BHe⁶⁺ at a bond length of 0.2: finding a lower bound with a short, complete proof

An electron moves around two fixed nuclei on the z axis: A, of charge 5, at z = −0.1, and B, of charge 2, at z = 0.1. The boron nucleus is A, not B. The electron's distances are a from A and b from B. E is the ground-state energy. In atomic units, without the constant Coulomb energy between A and B,
  H = −∇²/2 + V, with V = −5/a − 2/b.
A large variational calculation gives a computed E, which guides the searches but is not used in the proofs. The task is to prove a lower bound without a basis set, and to find an upper bound.

Use the prolate spheroidal coordinates λ = 5(a + b) and μ = 5(a − b), and let p = λ² − μ², so that λ ≥ 1, −1 ≤ μ ≤ 1 and V = 30μ/p − 70λ/p. The lowest state is unique and has no nodes, so it is a function of λ and μ. With Δ = ∇²,
  |∇λ|² = 100(λ² − 1)/p, |∇μ|² = 100(1 − μ²)/p, ∇λ·∇μ = 0, Δλ = 200λ/p, Δμ = −200μ/p.

The local energy of φ = exp(−S) is
  W = Hφ/φ = V + ΔS/2 − |∇S|²/2.
For any state ψ of this form, integration by parts gives ⟨ψ|H − W|ψ⟩ = ∫|∇ψ − ψ∇φ/φ|²/2 ≥ 0, so E ≥ inf W (Barta's inequality). Here S must be finite inside the region. It may have cusps, but no kink across a surface, which would add a delta function to W. To be checked by hand, the proof must be short, so allow at most 25 terms in the numerator of W minus a constant, as one fraction in λ and μ. Limits are for ε → 0⁺. Proved bounds are rounded outwards, the window comes from the printed bounds, and its percentage is rounded up.

A beam search adds simple terms to S one at a time, within that limit, with constants sized from the variational calculation. At each step it keeps up to three forms of S, judged by their gap to the computed E and the length of the numerator, and in all it tries about 160. The steps below retrace the start of the winning form, and show in hindsight that all but the last fall short of the final bound. Each new term is compared with others that are picked afterwards, from those that do clearly worse, or from the best few of those that are too long for the search.

Start with S = αλ + βμ, for which
  W = −50α²(λ² − 1)/p − 50β²(1 − μ²)/p + 10(10α − 7)λ/p + 10(3 − 10β)μ/p.
A search over simple configurations finds a few that bound inf W from above.
  At λ = 1, μ = ε − 1 (at A), εW tends to C₁ = 50α + 50β − 50, which must not be negative.
  At λ = 1, μ = 1 − ε (at B), εW tends to C₂ = 50α − 50β − 20, which must not be negative.
  At λ = 3, μ = −1 (on the axis, 0.20 from A), W is W₁ = −50α² + 75α/2 + 25β/2 − 30.
So inf W ≤ W₁ + C₁/4 + C₂/2 = −50α² + 75α − 105/2 = −195/8 − 25(4α − 3)²/8. Whatever the coefficients, that is at most −24.3.

Some candidates for a term γf, with all the coefficients optimized (computed):
  f | terms in the numerator | best γ | inf W
  μ² | 7 | −0.055 | −21.2
  μ⁴/λ² | 15 | −0.084 | −23.4
  λμ² | 11 | −0.047 | −22.7
  μ²/(5 + λ) | 24 | −0.40 | −21.3
The winning form has f = μ², for which Δf = 200(1 − 3μ²)/p, so that S = αλ + βμ + γμ².
The winning form has two more terms, ln(20 + λ²) and μ³, which raise inf W to about −20.666 (computed). But no short proof is found beyond this step, so stop here.
This step's optimum has α ≈ 0.622, β ≈ 0.310 and γ ≈ −0.0549. To leave room to round the coefficients, aim for E ≥ −21.3.

Round the coefficients to fractions one at a time, optimizing the rest again. Repeat with larger denominators, and keep the shortest proof found. With S = 0.625λ + 0.31μ − 0.055μ²,
  p(V + 21.3) = 21.3λ² − 70λ + 30μ − 21.3μ²
  pΔS/2 = 62.5λ − 5.5 − 31μ + 16.5μ²
  p|∇S|²/2 = 19.53125(λ² − 1) + 50(1 − μ²)(0.31 − 0.11μ)²
The variables separate, as p(W + 21.3) = F + G with
  F = 19.53125 − 7.5λ + 1.76875λ²
  G = −10.305 + 2.41μ − 0.6μ² − 3.41μ³ + 0.605μ⁴
Numerically, F is lowest near λ = 2.12, at 11.58, and G near μ = 1.00, at −11.30. As p > 0, it is enough to prove F ≥ 11.4 and G ≥ −11.4.
Clearing the denominators of F,
  N = 160(F − 11.4) = 1301 − 1200λ + 283λ²
Put λ = 1 + w, with w ≥ 0. Then
  N = 384 − 634w + 283w²
    Its terms come closest to cancelling near w = 1.2, so try simple squares, including some that are small there, and choose among them by linear programming:
    = 10(5 − 4w)² + 117(1 − w)² + 17 + 6w²
Clearing the denominators of G,
  M = 200(11.4 + G) = 219 + 482μ − 120μ² − 682μ³ + 121μ⁴
Put μ = 2v − 1, with 0 ≤ v ≤ 1. Then
  M = 420 − 3616v + 10608v² − 9328v³ + 1936v⁴ = 100(1 − 4v)²(1 − v) + 200(1 − 4v + 3v²)² + 114(1 − 5v + 4v²)² + 2v(1 − v)(5 + 28v + 844v²) + 6 + 14v
In the final forms, every term is a product of squares and of factors that are nonnegative in the allowed ranges, so W ≥ −21.3 everywhere, and E ≥ −21.3.

For an upper bound, try ψ = P exp(−S), with S = αλ and P a polynomial. With the parameters optimized (computed), a constant polynomial gives −19.702.
For one more term in it, 10 candidates are tried. The best, and a few of those that do clearly worse, would give:
  μ²: −19.733
  λ: −19.706
  μ⁴: −19.726
  μ: −20.537
Keep μ.
The other nine are tried for the next term, and are listed in the same way:
  λ²μ²: −20.553
  μ²: −20.609
  λμ²: −20.591
Keep μ².

Take S = 8λ/13 and P = 9 − 3μ + μ². By the variational principle E ≤ ⟨WP² + |∇P|²/2⟩/⟨P²⟩, where ⟨X⟩ is the mean of X with weight exp(−2S). Here
  W = V + ΔS/2 − |∇S|²/2 = 10(320 − 143λ + 507μ − 320λ²)/(169p)
  P² = 81 − 54μ + 27μ² − 6μ³ + μ⁴
  |∇P|²/2 = 50(9 − 12μ − 5μ² + 12μ³ − 4μ⁴)/p
The volume element is proportional to λ² − μ², with μ from −1 to 1 and λ from 1 to ∞. Every integrand is then a polynomial times exp(−kλ), and the integrals Aₙ of λⁿ exp(−kλ) obey Aₙ = A₀ + nAₙ₋₁/k.
With the exact means, ⟨P²⟩ ≈ 89.5145 and ⟨WP² + |∇P|²/2⟩ ≈ −1844.72, which proves E ≤ −20.608.

Together, −21.3 ≤ E ≤ −20.608, a window of 0.692. The continuum starts at 0, so the state is bound, and the window is at most 3.4% of its binding energy.